The ground-state spin of spins 3/2 on a 10-site fragment of the triangular lattice

All 10 sites have spin s = 3/2. H = Σ J Sᵢ·Sⱼ over 14 bonds:
J = 1 on 1–3, 1–4, 2–3, 2–5, 3–4, 3–5, 4–6, 5–7, 6–8, 6–9, 7–8, 7–10, 8–9, 8–10
Without diagonalizing, which total spin from 0 to 15 has the least energy E(S)? M is the total Sᶻ.

Bounds are rounded outwards (lower ones down, upper ones up). Differences and the percentage come from the printed bounds.

Lieb–Mattis fails on the loop 1–3–4–1, with its 3 antiferromagnetic bonds. A best collinear state turns 3, 6, 7 down and frustrates 1–4, 2–5, 8–9, 8–10, for an energy −31.5 + 2×9 = −13.5 and |M| = 6. Others tie with it at |M| = 0 and 3. A matrix-product state certifies E(0) ≤ −24.082. Any sector with a lower bound above that is out.

Split H − 3M into solvable pieces, whose minima add up to a lower bound. S(A) sums the spins on the sites A, and a ⊗ b → c gives the sizes of two spins and of their sum. M′ is a piece's own M:
  S₄·S₆ − 1.5M′ is least at 3/2 ⊗ 3/2 → 1: −2.75 − 1.5×1 = −4.25; likewise S₅·S₇
  0.5 S(1,3,4)² − 1.5M′ is least at spin 1/2: 0.5×0.75 − 1.5×(1/2) = −0.375; likewise S(2,3,5)², S(6,8,9)² and S(7,8,10)²
The pieces' fields total 1.5 on 1, 2, 9, 10; 2×1.5 = 3 on 3…8. The field missing on single spins costs at most 4×1.5×(3/2) = 9. Subtract the squares' s(s+1) terms, 22.5. The sum is −2×4.25 − 4×0.375 − 9 − 22.5 = −41.5, so at M = S, E(S) ≥ −41.5 + 3S. That reaches −24.082 at S ≈ 5.81, and excludes S ≥ 6.

A moment bound minimizes ⟨H⟩ requiring only ⟨O†O⟩ ≥ 0 for spin polynomials O of a given degree (at degree 3, scalars and vectors on connected sites), and that S² acts as S(S+1) in the moments used. Optimality adds two facts about a sector's lowest state: ⟨[H, Sᵢ·Sⱼ×Sₖ]⟩ = 0, and ⟨[O, [H, O]]⟩ ≥ 0 for O = Σ c Sᵢ·Sⱼ. Certified bounds on E(S) (costs are for S = 0), with a dash where one wasn't run:
S | multiplets | degree 1 (15 moments, <0.1 s) ≥ | degree 2 (300, 0.3 s) ≥ | + optimality (300, 0.4 s) ≥ | + degree 3 (1090, 2 s) ≥ | trial ≤
0 | 4269 | −30.001 | −24.894 | −24.768 | −24.358 | −24.082
1 | 11,925 | −30.001 | −24.909 | −24.778 | −24.385 | −23.894
2 | 17,225 | −30.001 | −24.755 | −24.601 | −24.227 | −23.777
3 | 19,425 | −29.998 | −24.343 | −24.179 | −23.778 | –
4 | 18,657 | −29.724 | −23.499 | – | – | –
5 | 15,753 | −28.934 | −22.073 | – | – | –
The spins not listed are already excluded.

Degree 1 removes none; degree 2 removes S = 4 and 5; optimality removes none; degree 3 removes S = 3. E(0) is enclosed to 0.276 (1.1% of 24.082). The bounds don't decide among S = 0, 1 and 2. The trial energy for S = 1 is 0.188 above that for 0, and E(1) is enclosed to 0.491.

Uncertified, symmetrized ⟨Sᵢ·Sⱼ⟩ at S = 0 in the last relaxation (trial state in brackets), for one bond of each symmetry class: −1.86 (−1.79) on 1–3, −2.02 (−1.94) on 1–4, −0.79 (−0.88) on 3–4, −2.84 (−2.84) on 4–6.